N-representability conditions beyond T1 and T2: 6 electrons in 6 orbitals of BSe⁺ at 1.46 Å

BSe⁺, with its nuclei 1.46 Å apart along z. We keep 6 electrons in 6 atom-centred combinations of RHF/def2-TZVP orbitals, and freeze the other 32. They are 1 = sp(Se), 2 = px(B), 3 = px(Se), 4 = py(B), 5 = py(Se), 6 = sp(B).

H = Σ h_pq E_pq + ½ Σ (pq|rs)(E_pq E_rs − δ_qr E_ps), where E_pq = a_p†a_q + b_p†b_q, and a and b annihilate up and down electrons. Our bounds are for this finite model, defined by these rounded integrals, with h_pq = h_qp, (pq|rs) = (qp|rs) = (rs|pq) and all others zero. All energies are in millihartree.
h11 = −2791, h22 = −2150, h33 = −2499, h44 = −2150, h55 = −2499, h66 = −2000, h16 = 82, h23 = −186, h45 = −186
(11|11) = 545, (11|22) = 251, (11|33) = 438, (11|44) = 251, (11|55) = 438, (11|66) = 211, (22|22) = 525, (22|33) = 297, (22|44) = 470, (22|55) = 286, (22|66) = 463, (33|33) = 461, (33|44) = 286, (33|55) = 407, (33|66) = 243, (44|44) = 525, (44|55) = 297, (44|66) = 463, (55|55) = 461, (55|66) = 243, (66|66) = 571
(12|12) = 4, (13|13) = 76, (14|14) = 4, (15|15) = 76, (16|16) = 2, (23|23) = 8, (24|24) = 27, (25|25) = 1, (26|26) = 42, (34|34) = 1, (35|35) = 27, (36|36) = 5, (45|45) = 8, (46|46) = 42, (56|56) = 5
(11|16) = −6, (11|23) = −4, (11|45) = −4, (22|16) = 9, (22|23) = 8, (22|45) = 7, (33|16) = −7, (33|23) = 11, (33|45) = 9, (44|16) = 9, (44|23) = 7, (44|45) = 8, (55|16) = −7, (55|23) = 9, (55|45) = 11, (66|16) = 17, (66|23) = −7, (66|45) = −7
(12|13) = −11, (12|26) = −3, (12|36) = 2, (13|26) = 2, (13|36) = −11, (14|15) = −11, (14|46) = −3, (14|56) = 2, (15|46) = 2, (15|56) = −11, (23|45) = 5, (24|25) = 1, (24|34) = 1, (24|35) = 5, (25|34) = 1, (25|35) = 1, (26|36) = −8, (34|35) = 1, (46|56) = −8

We want a narrow window on the energy E of the lowest singlet. What should we reach for if even the three-index conditions T1 and T2 aren't enough? The variational 2-RDM (two-electron reduced density matrix) lower bound, or bootstrap, is a semidefinite program. Its unknowns are the one- and two-body moments (expectation values), and it minimizes ⟨H⟩ under conditions that the true state meets. The moments that it finds, the minimizer, need not be those of any state. They can be taken real, and averaged over spin rotations and the changes of orbitals' signs that leave H unchanged. We start with the sum rules ⟨N⟩ = 6, ⟨E_pq N⟩ = 6⟨E_pq⟩ and ⟨S²⟩ = 0, and with ⟨O†O⟩ ≥ 0 for every O that removes two electrons (the P condition), adds two (Q) or moves one (G). Once we have added the three-index conditions, we set a target for the gap. At each step we try several further conditions, and keep the cheapest that meets the target, or else the cheapest that gains at least nine tenths as much as the best.

For orbital 1, say, α1 = a1†a1, β1 = b1†b1, α1′ = 1 − α1, n1 = E11, m1 = 2 − n1, S1 is its spin, and z1, s1 and d1 project on zero, single and double occupation. A configuration lists the number of electrons in each orbital. The upper bound comes from a trial state, here the lowest singlet eigenvector, at −10243.786. Its main configurations, with their weights rounded down, are 211110 30.7%, 202110 15.7%, 211020 15.7%, 202200 5.2%, 220020 5.2%, 211200 4.9%. Numbers are computed in floating point unless they are called proved. Proved bounds are rounded outwards. Unproved energies and gains can be off by 1 in their last digit, as we round them so that they add up. Working uses the printed numbers, an expectation value given without working uses the unrounded moments, and a 0 may be a small number rounded.

P, Q and G give −10247.033, which leaves a gap of 3.247. We show a few of the moments, rounded, in units of 10⁻⁴. We mostly pick ones that differ a lot from the trial state's, or that a test below depends on.
moment | meaning | trial state | minimizer
n6 | electrons in sp(B) | 1291 | 1399
z1 | sp(Se) empty | 45 | 73
S1·S6 | spin correlation of sp(Se) and sp(B) | −918 | −954
S2·S4 | spin correlation of px(B) and py(B) | 207 | 249
S2·S5 | spin correlation of px(B) and py(Se) | −226 | −268
E31² | a pair from sp(Se) to px(Se) | −227 | −339
E51² | a pair from sp(Se) to py(Se) | −227 | −339
Against the trial state, the minimizer changes the terms of H that move no electrons by −1.37. Among the others, it saves most on moving a pair from sp(Se) to px(Se) (−0.85), then a pair from sp(Se) to py(Se) (−0.85), then an electron from sp(Se) to sp(B) (−0.64).

Erdahl's T1 condition is ⟨O†O + OO†⟩ ≥ 0 for any sum O of products of three annihilators. The three-body terms cancel. T2 is like T1, but for products of a creator followed by two annihilators. The negative eigenvalues of the whole T1 matrix, over spin orbitals, add up to −709 in those units, with most weight on products of the orbitals 123 (8%), 145 (8%), 233 (5%) and 455 (5%). Those of T2 add up to −3401, led by 2†45 (3%), 4†23 (3%), 3†14 (2%) and 5†12 (2%).

To find the numbered tests, we scan thousands of simple inequalities at the minimizer, and pick a few that it breaks, favouring short ones with a large estimated gain.

(1) This tests the amplitude for moving an electron from sp(Se) to sp(B) with the T2 operators u = b1†a1a6 and v = b6†a1a6, writing (u,v) for ⟨u†v + vu†⟩.
(u,u) = ⟨α1β1′α6 + α1′β1α6′⟩ = ⟨½ m1 − z1 + ⅔ S1·S6⟩ = ½(1399) − 73 + ⅔(−954) = −9.5, which is already impossible
(v,v) = ⟨α1α6β6′ + α1′α6′β6⟩ = ⟨½ n6 − d6 + ⅔ S1·S6⟩ = ½(1399) − 41 + ⅔(−954) = 22.5
(u,v) = ⟨b6†b1α1′ − b6†b1α6⟩ = ⟨−½ E61n6 + ½ E61m1⟩ = −½(−250) + ½(−238) = 6
For O = 4u − v, (O,O) = 16(−9.5) + 22.5 − 8(6) = −177.5, which is impossible. The trial state gives 130.

(2) The spin of sp(B) can couple to sp(Se) only while that holds one electron, and S1·S6 is −¾ in a singlet and ¼ in a triplet. So S1·S6 ≥ −¾ s1.
⟨¾ s1 + S1·S6⟩ = ¾(1254) + (−954) = −13.5, which is impossible. The trial state gives 11.5.

T2′ extends T2 by letting each of its two squares add its own single annihilators, on any of the same orbitals, to O.
Adding all of T1, which costs 2695, leaves 1.586. Adding all of T2′ as well, which costs 30201, leaves 0.378.

Step 1. Together they give −10244.164, which leaves a gap of 0.378. We set a target of 0.015.
moment | meaning | trial state | minimizer
S2·S4 | spin correlation of px(B) and py(B) | 207 | 213
S2·S5 | spin correlation of px(B) and py(Se) | −226 | −236
S3·S4 | spin correlation of px(Se) and py(B) | −226 | −236
E61 | an electron from sp(Se) to sp(B) | −4672 | −4674
E32E54 | electrons from px(B) to px(Se) and from py(B) to py(Se) | 7296 | 7259
Against the trial state, the minimizer changes the terms of H that move no electrons by −1.12. Among the others, it saves most on moving two electrons from px(B) and py(B) to px(Se) and py(Se) (−0.03), then an electron from sp(Se) to sp(B) (−0.02).

We can ask that a few orbitals have a positive reduced density matrix, with only the electron numbers and spins that the other orbitals can complete. Its higher moments are new unknowns, shared with any other condition on those orbitals. Three-positivity is ⟨O†O⟩ ≥ 0 for every O with terms of degree one and three, with the three-body moments as new unknowns.
A condition's cost is its number of Lagrange multipliers: one for an equation or inequality, and r(r + 1)/2 for each spin block with r rows, which makes 2034 for P, Q and G. Its least eigenvalue is that of its matrix at the current minimizer, in the moments' units, with a row for each distinct product of operators. Its gain is the rise in the bound when we add it and solve again. A density matrix has a row for each allowed state. Higher moments are chosen to make the least eigenvalue as large as possible, even where kept conditions share them.
To search for good orbitals for a type and size of condition, we find its least eigenvalue on up to 20 sets, and try those where it is lowest.
condition | cost | least eigenvalue | gain
density matrix of {1,2,6} | 105 | 0.13 | 0.000
density matrix of {1,2,3,5} | 860 | −0.09 | 0.088
density matrix of {1,3,4,5} | 860 | −0.09 | 0.088
density matrix of {2,4,5,6} | 860 | −0.09 | 0.085
density matrices of all triples | 2100 | 0.12 | 0.000
three-positivity on {2,4,5,6} | 5732 | −1.9 | 0.065
three-positivity on {1,2,3,4,5} | 21330 | −3.9 | 0.219
three-positivity on {2,3,4,5,6} | 21330 | −4.3 | 0.215
We keep three-positivity on {1,2,3,4,5}, and the gap falls to 0.159.

Step 2. The unit is now 10⁻⁵.
moment | meaning | trial state | minimizer
m1 | holes in sp(Se) | 13296 | 13347
n6 | electrons in sp(B) | 12905 | 12960
S1·S6 | spin correlation of sp(Se) and sp(B) | −9184 | −9219
E61 | an electron from sp(Se) to sp(B) | −46720 | −46769
E32E54 | electrons from px(B) to px(Se) and from py(B) to py(Se) | 72958 | 72825

The Brillouin conditions are ⟨[H, E_pq]⟩ = 0, which holds in any eigenstate.
condition | cost | least eigenvalue | gain
Brillouin conditions | 15 | – | 0.001
density matrix of {1,2,6} | 105 | 1.3 | 0.000
density matrix of {1,2,3,6} | 860 | −0.05 | 0.005
density matrix of {1,4,5,6} | 860 | −0.05 | 0.005
density matrix of {2,3,4,5} | 860 | −0.04 | 0.007
three-positivity on {1,4,5,6} | 5732 | 0 | 0.001
three-positivity on {1,2,3,4,6} | 21330 | −6.0 | 0.082
three-positivity on {1,2,4,5,6} | 21330 | −6.0 | 0.082
three-positivity on {2,3,4,5,6} | 21330 | −0.05 | 0.002
The last addition has cut the gain of three-positivity on {2,3,4,5,6} from 0.215 to 0.002. We keep three-positivity on {1,2,3,4,6}, and the gap falls to 0.077.

Step 3.
moment | meaning | trial state | minimizer
m1 | holes in sp(Se) | 13296 | 13327
n6 | electrons in sp(B) | 12905 | 12945
S1·S6 | spin correlation of sp(Se) and sp(B) | −9184 | −9206
E61 | an electron from sp(Se) to sp(B) | −46720 | −46749
E62² | a pair from px(B) to sp(B) | −1104 | −1137

condition | cost | least eigenvalue | gain
density matrix of {1,2,6} | 105 | 1.5 | 0.001
density matrix of {1,3,5,6} | 860 | 0.01 | 0.013
density matrix of {1,4,5,6} | 860 | −0.11 | 0.009
density matrix of {2,4,5,6} | 860 | 0.01 | 0.035
three-positivity on {1,4,5,6} | 5732 | −0.30 | 0.004
three-positivity on {1,2,4,5,6} | 21330 | −3.1 | 0.044
three-positivity on {1,3,4,5,6} | 21330 | −2.9 | 0.051
We keep three-positivity on {1,3,4,5,6}, and the gap falls to 0.026.

We stop here, as the bound is within 0.03 of the exact energy.

These three additions cost 63990, and fall short of the target. Leaving out each addition in turn would lose 0.064, 0.045 and 0.051. With our additions but without T2′, the gap would be 0.026.

For the conditions that we kept, the Lagrange multipliers write H as a constant plus terms with nonnegative expectation values (a sum-of-squares certificate, too long to print). Rounding them and the trial state, checking in exact arithmetic and rounding the result outwards proves −10243.813 ≤ E ≤ −10243.786.
Evaluating the certificate in the trial state shows where the remaining gap is, rounded so as to add up: 0.005 in three-positivity on {1,2,3,4,5}, 0.010 in three-positivity on {1,2,3,4,6} and 0.011 in three-positivity on {1,3,4,5,6}. The other conditions have under 0.001 each.